Gap of a frustration-free condensate with 4 modes

N bosons with annihilators a, b, c, d have the Hamiltonian H/N, where H = B₁†B₁ + B₂†B₂ + B₃†B₃ + 2B₄†B₄ + B₅†B₅ and
B₁ = a² − 4b²
B₂ = ac − ad
B₃ = ad − 2cd
B₄ = b² − cd
B₅ = bc − d²
Bound the least nonzero level Δ as N → ∞.

All bounds are rounded outwards (lower ones down, upper ones up). The percentage width comes from the printed bounds.

H is a sum of positive terms hᵢⱼ, one for each pair of particles. On monomials in the creation operators it acts by differentiation, and is an integer matrix. Two particles: H = [[2,0,0,−8,0], [0,1,−1,0,0], [0,−1,2,0,−2], [−8,0,0,36,−2], [0,0,−2,−4,6]] on a²,ac,ad,b²,cd; H = [[1,−2], [−1,2]] on bc,d²; and H = 0 on any other pair. So a pair term has norm at most 38.028.

Upper bounds. A condensate φ on which every B vanishes has zero energy. Move one boson to an eigenvector of the weighted sum of ∇B∇Bᵀ/|φ|². That state is an eigenstate of H/N up to an error of order 1/√N, so each nonzero eigenvalue x is at least Δ. For example, by amplitudes a:b:c:d,
0:0:1:0 has [[1,0,0,0], [0,1,0,0], [0,0,0,0], [0,0,0,6]], x(x − 1)²(x − 6) = 0, so Δ ≤ 1.
2:1:1:1 has [[17,−32,−2,0], [−32,73,−3,−6], [−2,−3,11,−4], [0,−6,−4,10]]/7, x(49x³ − 777x² + 2152x − 1558) = 0, so Δ ≤ 1.221.

Lower bounds. H² sums products of pair terms that coincide (≥ 0), share one particle (T) or are disjoint (R ≥ 0). If T + tR ≥ κH for n particles and some fixed t, averaging over the n-subsets of N particles gives T + tR(n − 3)/(N − 3) ≥ κH(N − 2)/(n − 2). For large N the left side is at most H², so Δ ≥ κ/(n − 2).

Lower bounds on Δ as n grows. Knabe's version uses only the n-particle gap ε and the pair term's norm, and the other columns are κ/(n − 2):
n | largest matrix | gap ε of H ≥ | Knabe (ε − 38.028)/(n − 2) | t = 0 | t = 1 | t = 100 | seconds
3 | 19 | 0.08923 | none | fails (≈ −8.1) | fails (≈ −8.1) | fails (≈ −8.1) | 0.02
4 | 34 | 0.3638 | none | fails (≈ −3.7) | fails (≈ −2.3) | fails (≈ −1.0) | 0.02
5 | 55 | 0.7435 | none | fails (≈ −1.6) | fails (≈ −1.1) | 0.725 | 0.03
7 | 119 | 1.826 | none | fails (≈ −0.87) | fails (≈ −0.37) | 0.979 | 0.05
10 | 285 | 4.272 | none | fails (≈ −0.47) | 0.0987 | 0.9939 | 0.4

So 0.9939 ≤ Δ ≤ 1, a width of 0.61% of the upper bound. A worst state (uncertified) at n = 10, t = 100 has mean composition 6:4:90:≈0%, against 0:0:100:0% for the best condensate above.